A particle in a polyiamond of 29 triangles

·· ▼A ▲B ▼C ▲D ·· ··
▼E ▲F ▼G ▲H ▼I ▲J ▼K
▲L ▼M ▲N ▼O ▲P ▼Q ▲R
▼S ▲T ▼U ▲V ▼W ▲X ▼Y
·· ▼Z ▲a ▼b ▲c ·· ··

These equilateral triangles of side 1 are joined along their common edges. Bound the lowest eigenvalue λ₁ of the continuum −∇² with hard walls. Then enclose the next levels.

Bounds are rounded outwards (lower ones down, upper ones up), and the tabulated levels μ are rounded down. Gaps and ratios come from the printed bounds.

The area is 29√3/4, so Faber–Krahn gives λ₁ ≥ 1.446. Along the three lattice directions, chord lengths ℓ are at most (4, 4, 4) in F, G, H, I, J, M, N, O, P, Q, U, V and W; (4, 4, 3) in L, S and T; (4, 4, 2) in B, C, D, R, X, Y and b. Each chord costs at least π²/ℓ², |∇ψ|² is 2/3 of the three squared derivatives' sum, and no triangle, listed or not, has a smaller Σ1/ℓ² than the first, so λ₁ ≥ (2π²/3)(1/16 + 1/16 + 1/16) ≥ 1.233.

Crouzeix–Raviart functions are linear on each triangle and match only at edge midpoints. Their lowest level μ obeys μu = 16u − 4s, where s sums u over the other edges of an edge's two triangles. By Collatz–Wielandt, the largest s/u for any positive u on the 35 inner edges bounds μ from below:

edge | u | s | s/u ≤
AB | 20 | 24 + 48 = 72 | 3.600
BC | 24 | 20 + 48 + 17 = 85 | 3.542
BG | 48 | 20 + 24 + 57 + 71 = 172 | 3.584
CD | 17 | 24 + 37 = 61 | 3.589
DI | 37 | 17 + 67 + 50 = 134 | 3.622
EF | 32 | 57 + 56 = 113 | 3.532
FG | 57 | 48 + 32 + 56 + 71 = 207 | 3.632
FM | 56 | 32 + 57 + 41 + 73 = 203 | 3.625
GH | 71 | 48 + 57 + 67 + 86 = 258 | 3.634
HI | 67 | 37 + 71 + 86 + 50 = 244 | 3.642
HO | 86 | 71 + 67 + 89 + 86 = 313 | 3.640
IJ | 50 | 37 + 67 + 28 + 50 = 182 | 3.640
JK | 28 | 50 + 50 = 100 | 3.572
JQ | 50 | 50 + 28 + 67 + 37 = 182 | 3.640
LM | 41 | 56 + 19 + 73 = 148 | 3.610
LS | 19 | 41 + 28 = 69 | 3.632
MN | 73 | 56 + 41 + 89 + 78 = 264 | 3.617
NO | 89 | 86 + 73 + 78 + 86 = 323 | 3.630
NU | 78 | 73 + 89 + 55 + 67 = 284 | 3.642
OP | 86 | 86 + 89 + 67 + 71 = 313 | 3.640
PQ | 67 | 50 + 86 + 71 + 37 = 244 | 3.642
PW | 71 | 86 + 67 + 63 + 42 = 258 | 3.634
QR | 37 | 50 + 67 + 15 = 132 | 3.568
RY | 15 | 37 + 16 = 53 | 3.534
ST | 28 | 19 + 55 + 27 = 101 | 3.608
TU | 55 | 78 + 28 + 27 + 67 = 200 | 3.637
TZ | 27 | 28 + 55 + 14 = 97 | 3.593
UV | 67 | 78 + 55 + 63 + 47 = 243 | 3.627
VW | 63 | 71 + 67 + 47 + 42 = 227 | 3.604
Vb | 47 | 67 + 63 + 22 + 19 = 171 | 3.639
WX | 42 | 71 + 63 + 16 = 150 | 3.572
XY | 16 | 15 + 42 = 57 | 3.563
Za | 14 | 27 + 22 = 49 | 3.500
ab | 22 | 47 + 14 + 19 = 80 | 3.637
bc | 19 | 47 + 22 = 69 | 3.632

So μ ≥ 16 − 4×244/67 = 96/67, from HI and PQ. Liu's bound 1/λ₁ ≤ 1/μ + (0.1893h)² allows for what such functions miss on triangles of side h. With h = 1 it gives λ₁ ≥ 1.362. From above, take a continuous piecewise linear ψ with these values on the lattice with h = 1/2, where dots lie on the wall:

     ·   ·   ·   ·   ·
       ·   2   4   4   ·
 ·   ·   ·   7   9   6   ·   ·   ·
   ·   3   9  13  13   8   3   ·
     ·   9  15  17  14   8   ·
   ·   7  14  18  17  13   6   ·
 ·   5  11  16  17  14   9   4   ·
   ·   6  11  13  11   7   4   ·
     ·   5   8   7   ·   ·   ·
       ·   3   4   2   ·
         ·   ·   ·   ·   ·

With Σψ² = 4284 and Σψψ′ = 11425 over neighbouring pairs, λ₁ ≤ 32(12852 − 11425)/(12852 + 11425) ≤ 1.881. On finer meshes, the same two methods give:

h | edges | μ | lower | upper | gap/upper | time
1/2 | 157 | 1.644 | 1.620 | 1.872 | 13% | 10 ms
1/4 | 662 | 1.702 | 1.695 | 1.785 | 5.0% | 30 ms
1/8 | 2716 | 1.724 | 1.722 | 1.756 | 1.9% | 70 ms
1/16 | 11000 | 1.733 | 1.732 | 1.746 | 0.80% | 1.1 s (also bounding λ₂ to λ₉)

The finest mesh also proves λ₂ ≥ ρ = 3.86. For a normalized trial state u of energy Λ < ρ and a field σ with div σ = −Λu, let η² = ∫|σ − ∇u|². Lehmann–Goerisch gives 1/λ₁ ≤ 1/Λ + ρη²/(Λ²(ρ − Λ)).

degree | triangles | η² | lower | upper Λ | gap/upper | time
2 | 116 | 0.0234 | 1.713 | 1.7556 | 2.4% | 20 ms
4 | 116 | 0.0057 | 1.732 | 1.743 | 0.63% | 30 ms
2 | 224, graded | 0.00333 | 1.7358 | 1.7419 | 0.35% | 20 ms
4 | 332, graded | 2.72×10⁻⁵ | 1.738887 | 1.7389374 | 0.0029% | 60 ms

With λ₆ ≥ 8.76 and five trial states of degree 4, the matrix form of the same bound gives:

level | Liu, h = 1/16 | lower | upper | upper over λ₁'s
2 | 3.864 | 3.87762 | 3.87781 | 2.23
3 | 4.639 | 4.65604 | 4.65629 | 2.68
4 | 6.663 | 6.68138 | 6.68172 | 3.84
5 | 7.991 | 8.0300 | 8.0333 | 4.62